Testing second-order perturbation theory for a Coulomb-plus-cubic potential in four dimensions

(a) A particle in four dimensions has H = −∇² + V with V = r³/4 − 14/r (ħ²/2m = 1). E₀ is its lowest energy with angular momentum ℓ = 2. Let C be the energy through second order in P = r³/4. First order is too high and the second-order term is negative, which suggests E₀ ≥ C. Prove or refute this.
(b) As in (a), with V = r³/4 − 21/r.

Bounds are rounded outwards (lower ones down, upper ones up), and in the proof C is rounded towards E₀. Gaps and percentages come from the rounded numbers as printed.

(a) Writing ψ = r²Yf(r), with Y a spherical harmonic, makes f a radial function in 8 dimensions, with ∇²f = f″ + 7f′/r and weight r⁷.

Without P the state is φ = e^(−2r), at energy −4. Averaging over the normalized φ², ⟨rⁿ⁺¹⟩/⟨rⁿ⟩ = (n + 8)/4, so ⟨r²⟩ = 9/2, ⟨r³⟩ = 45/4, ⟨r⁴⟩ = 495/16, ⟨r⁵⟩ = 1485/16, ⟨r⁶⟩ = 19305/64 and ⟨r⁷⟩ = 135135/128. Then the first order is ⟨r³/4⟩ = 45/16. The correction gφ solves −∇²g + 4g′ = 45/16 − r³/4, and matching powers gives g = −r⁴/64 − 5r³/96 − 45r²/256. The second order is
  ⟨g(P − 45/16)⟩ = ⟨−r⁷/256 − 5r⁶/384 − 45r⁵/1024 + 45r⁴/1024 + 75r³/512 + 2025r²/4096⟩ = −135135/32768 − 32175/8192 − 66825/16384 + 22275/16384 + 3375/2048 + 18225/8192 = −226035/32768
so C = −4 + 45/16 − 226035/32768 < −8.08.

For real W(r), integrating ‖f′ + Wf‖² by parts gives H = A†A + U, with A = d/dr + W and U = V + div W − W², where div W = W′ + 7W/r (it is enough to treat f that vanish near r = 0). As A†A ≥ 0, E₀ ≥ inf U, and a number lies under U if the difference can be written with no negative term. With W = a, U = r³/4 − a² + (7a − 14)/r, and inf U is largest near a = 2.45. For W = 5/2,
  div W = 35/(2r) and W² = 25/4
  U = r³/4 − 25/4 + 7/(2r)
  r(U + 25/8) = r⁴/4 − 25r/8 + 7/2 = (r − 3/2)²(r²/4 + 3r/4 + 119/80) + (1/5)(r − 7/8)² ≥ 0
so E₀ ≥ −25/8 > −3.13. That exceeds C, so the claim is true here.

Upper bound. The mean energy of any trial state is at least E₀. Take f = φ = r^(7/5) e^(−18r/5), so that f′/φ = 7/(5r) − 18/5. Averaging over the normalized φ², ⟨rⁿ⁺¹⟩/⟨rⁿ⟩ = (5n + 54)/36, so ⟨1/r²⟩ = 324/539, ⟨1/r⟩ = 36/49 and ⟨r³⟩ = 118/27. Then
  kinetic = ⟨324/25 − 252/(25r) + 49/(25r²)⟩ = 324/25 − 1296/175 + 324/275 = 2592/385
  potential = ⟨r³/4 − 14/r⟩ = 59/54 − 72/7 = −3475/378
and E₀ ≤ 2592/385 − 3475/378 < −2.46.

So −3.13 ≤ E₀ ≤ −2.46, a gap of 9.9% of the kinetic energy (6.79). Numerically (uncertified) E₀ ≈ −2.499. On the same scale the lower bound misses it by 9.3%, and the upper by 0.57%. C ≈ −8.086 lies below the numerical E₀ by 82% of that scale.

(b) Without P the state is φ = e^(−3r), at energy −9. Averaging over the normalized φ², ⟨rⁿ⁺¹⟩/⟨rⁿ⟩ = (n + 8)/6, so ⟨r²⟩ = 2, ⟨r³⟩ = 10/3, ⟨r⁴⟩ = 55/9, ⟨r⁵⟩ = 110/9, ⟨r⁶⟩ = 715/27 and ⟨r⁷⟩ = 5005/81. Then the first order is ⟨r³/4⟩ = 5/6. The correction gφ solves −∇²g + 6g′ = 5/6 − r³/4, and matching powers gives g = −r⁴/96 − 5r³/216 − 5r²/96. The second order is
  ⟨g(P − 5/6)⟩ = ⟨−r⁷/384 − 5r⁶/864 − 5r⁵/384 + 5r⁴/576 + 25r³/1296 + 25r²/576⟩ = −5005/31104 − 3575/23328 − 275/1728 + 275/5184 + 125/1944 + 25/288 = −25115/93312
so C = −9 + 5/6 − 25115/93312 < −8.435.

With W = kr + b + a/r, U = r³/4 − k²r² − 2bkr − 2ak − b² + 8k + (−2ab + 7b − 21)/r + (6a − a²)/r², and inf U is largest near a = 0.154, b = 2.60 and k = 0.422. For W = 7r/16 + 41/16 + 3/(16r),
  div W = 7/2 + 287/(16r) + 9/(8r²) and W² = 49r²/256 + 287r/128 + 1723/256 + 123/(128r) + 9/(256r²)
  U = r³/4 − 49r²/256 − 287r/128 − 827/256 − 515/(128r) + 279/(256r²)
  r²(U + 42/5) = r⁵/4 − 49r⁴/256 − 287r³/128 + 6617r²/1280 − 515r/128 + 279/256 = (r − 3/2)²[(r − 2/3)²(r/4 + 661/768) + (1/32)(r − 61/36)² + 503/41472] + 31r³/2304 + 19r²/15360 ≥ 0
so E₀ ≥ −42/5 = −8.4. That exceeds C, so the claim is true here.

Upper bound. The state f = e^(−ar) has ⟨rⁿ⁺¹⟩/⟨rⁿ⟩ = (n + 8)/(2a), and kinetic energy a². So ⟨H⟩ = a² + 45/(2a³) − 6a, which has a minimum near a = 3.29, and a = 10/3 gives E₀ ≤ 100/9 + 243/400 − 20 = −29813/3600 < −8.281.

So −8.400 ≤ E₀ ≤ −8.281, a gap of 1.1% of the kinetic energy (10.7). Numerically (uncertified) E₀ ≈ −8.3165. On the same scale the lower bound misses it by 0.78%, and the upper by 0.33%. C ≈ −8.4358 lies below the numerical E₀ by 1.1% of that scale.